Order of two Bloch levels at Γ in a face-centred cubic lattice with space group F432

A particle in the infinite continuum has H = −∇² + V, with

V = −5 C₁ + 3 C₂ + 0.6 C₃
C₁ = cos x cos y cos z
C₂ = cos 2x cos 2y cos 2z
C₃ = sin 5x sin 3y sin z − sin 5x sin y sin 3z + cyclic

Lengths are in units of a/2π and energies of (2πħ/a)²/2m, for a cube of side a. Reciprocal vectors G = (h, j, l) have integer entries that are all even or all odd, and |G|² = h² + j² + l².

At Bloch vector k = (0, 0, 0), sector A is even under (x, y, z) → (−y, −z, x), and odd under (x, z, −y). Sector B is even under (−x, z, y) and (y, z, x). Bound their lowest levels, E_A and E_B, and Δ = E_B − E_A. “+ cyclic” adds the two images, under x → y → z → x, of all the terms before it in its sum.

Bounds are rounded outwards (lower ones down, upper ones up), and each term in a sum's upper bound is rounded up. Percentages and bounds on Δ come from the printed numbers.

Term by term V ≥ −(5×1 + 3×1 + 0.6×6) = −11.6, and subdividing the cell proves V ≥ v = −4.05.

Sector A has symmetrized waves of kinetic energy 3, 11, 12, …, of which nine are needed.

function | kinetic energy t | mean square
f₁ = sin x sin y sin z | 3 | 1/8
f₂ = sin 3x sin y sin z + cyclic | 11 | 3/8
f₃ = sin 2x sin 2y sin 2z | 12 | 1/8
f₄ = sin 3x sin 3y sin z + cyclic | 19 | 3/8
f₅ = cos 4x cos 2y − cos 4x cos 2z + cyclic | 20 | 3/2
f₆ = sin 3x sin 3y sin 3z | 27 | 1/8
f₇ = cos 6x cos 2y − cos 6x cos 2z + cyclic | 40 | 3/2
f₈ = cos 6x cos 4y − cos 6x cos 4z + cyclic | 52 | 3/2
f₉ = cos 6x cos 4y cos 2z − cos 6x cos 2y cos 4z + cyclic | 56 | 3/4

C₁f₁ = (1/8) f₃
C₂f₁ = −(1/8) f₁ + (1/8) f₂ − (1/8) f₄ + (1/8) f₆
C₃f₁ = (1/8) f₅ − (1/8) f₇ + (1/8) f₈ − (1/8) f₉
Vf₁ = −0.375 f₁ + 0.375 f₂ − 0.625 f₃ − 0.375 f₄ + 0.075 f₅ + 0.375 f₆ − 0.075 f₇ + 0.075 f₈ − 0.075 f₉

So f₁ has energy θ = 3 − 0.375 = 2.625, and squared couplings (after normalization) w₂ = 0.375²×3 = 0.421875, w₃ = 0.625² = 0.390625, w₄ = 0.375²×3 = 0.421875, w₅ = 0.075²×12 = 0.0675, w₆ = 0.375² = 0.140625, w₇ = 0.075²×12 = 0.0675, w₈ = 0.075²×12 = 0.0675 and w₉ = 0.075²×6 = 0.03375. Orthogonal to f₁, H ≥ t + v ≥ 11 − 4.05 = 6.95. By the Schur complement, any E below 6.95 with Σ w/(t + v − E) ≤ θ − E is a lower bound. At E = 2.4 the sum is 0.421875/4.55 + 0.390625/5.55 + 0.421875/12.55 + 0.0675/13.55 + 0.140625/20.55 + 0.0675/33.55 + 0.0675/45.55 + 0.03375/49.55 ≤ 0.093 + 0.071 + 0.034 + 0.005 + 0.007 + 0.003 + 0.002 + 0.001 = 0.216, and θ − E = 0.225, so E_A ≥ 2.4. Temple's inequality, with variance Σw = 1.61125 and the second level at least 6.95, gives 2.625 − 1.61125/4.325 ≥ 2.25. V averages −0.75 in f₂, so f₁ + u f₂ has energy (2.625 + 2.25 u + 30.75 u²)/(1 + 3 u²), and u = −0.049 gives E_A ≤ 2.58.

Sector B starts at t = 0, 3, 4, …, of which four are needed.

function | t | mean square
g₁ = 1 | 0 | 1
g₂ = cos x cos y cos z | 3 | 1/8
g₃ = cos 2x cos 2y cos 2z | 12 | 1/8
g₄ = sin 5x sin 3y sin z − sin 5x sin y sin 3z + cyclic | 35 | 3/4

C₁g₁ = g₂
C₂g₁ = g₃
C₃g₁ = g₄
Vg₁ = −5 g₂ + 3 g₃ + 0.6 g₄

Here θ = 0, and w₂ = 5²/8 = 3.125, w₃ = 3²/8 = 1.125 and w₄ = 0.6²×(3/4) = 0.27. E must stay below 3 − 4.05 = −1.05. At E = −2.42 the sum is 3.125/1.37 + 1.125/10.37 + 0.27/33.37 ≤ 2.282 + 0.109 + 0.009 = 2.400, and θ − E = 2.42, so E_B ≥ −2.42. Temple fails, as −1.05 ≤ θ. V averages 0.375 in g₂, so g₁ + u g₂ has energy (−1.25 u + 0.421875 u²)/(1 + 0.125 u²), and u = 1.2 gives E_B ≤ −0.75.

So far −5 ≤ Δ ≤ −3.15, which already puts B lower. Now let P project on a sector's n functions of least kinetic energy, listed above or not. Ritz's upper bound ignores the rest. Schur's lower bound keeps the couplings to them, but lowers V to −4.05 among them. Aronszajn's lowers W = V + 4.05 ≥ 0 to WP(PWP)⁻¹PW, and also bounds the second level, which Temple's inequality needs.

sector | n | Ritz (upper) | Schur | Aronszajn | Temple | (upper − best lower)/splitting | time
A | 1 | 2.63 | 2.41 | 2.42 | 2.26 | 6.0% | 4 ms
A | 3 | 2.540 | 2.482 | 2.483 | 2.417 | 1.6% | 4 ms
A | 8 | 2.4987 | 2.4949 | 2.4949 | 2.4780 | 0.11% | 3 ms
A | 18 | 2.49593 | 2.49528 | 2.49528 | 2.49145 | 0.019% | 4 ms
A | 40 | 2.4953317 | 2.4953296 | 2.4953296 | 2.4953046 | 6.0×10⁻⁵% | 8 ms
B | 1 | 0.00 | −2.42 | −1.93 | no bound | 55% | 4 ms
B | 3 | −0.93 | −1.05 | −1.04 | −1.26 | 3.1% | 4 ms
B | 7 | −0.989 | −1.004 | −1.003 | −1.094 | 0.40% | 4 ms
B | 17 | −1.00128 | −1.00149 | −1.00149 | −1.00481 | 0.0060% | 5 ms
B | 38 | −1.0014720 | −1.0014742 | −1.0014742 | −1.0015307 | 6.3×10⁻⁵% | 8 ms

Hence −3.4968059 ≤ Δ ≤ −3.4968016, and B is lower. Among all the levels at this k (uncertified), E_A is band 6 and E_B is band 1.

First-order perturbation theory gives Δ = −2.625. Second order gives 2.625 − 0.421875/8 − 0.390625/9 − 0.421875/16 − 0.0675/17 − 0.140625/24 − 0.0675/37 − 0.0675/49 − 0.03375/53 ≈ 2.4888 for A, which is provably too low, by about 0.19% of |Δ|. For B it gives 0 − 3.125/3 − 1.125/12 − 0.27/35 ≈ −1.1431, which is provably too low, by about 4.1% of |Δ|.

Against E_B ≈ −1.00147, at n = 7 the Ritz value, −0.98975, is 0.01172 too high and the Schur bound, −1.00327, is 0.00180 too low. The omitted part of the state has mean kinetic energy 24 and mean potential −0.9 (uncertified), where the bound assumes −4.05. Giving every omitted function the least of their kinetic energies, 19, makes the Schur bound −1.00961, which multiplies its error by 4.5. Using the floor −11.6 instead makes the Schur bound −1.01154, which multiplies its error by 5.6.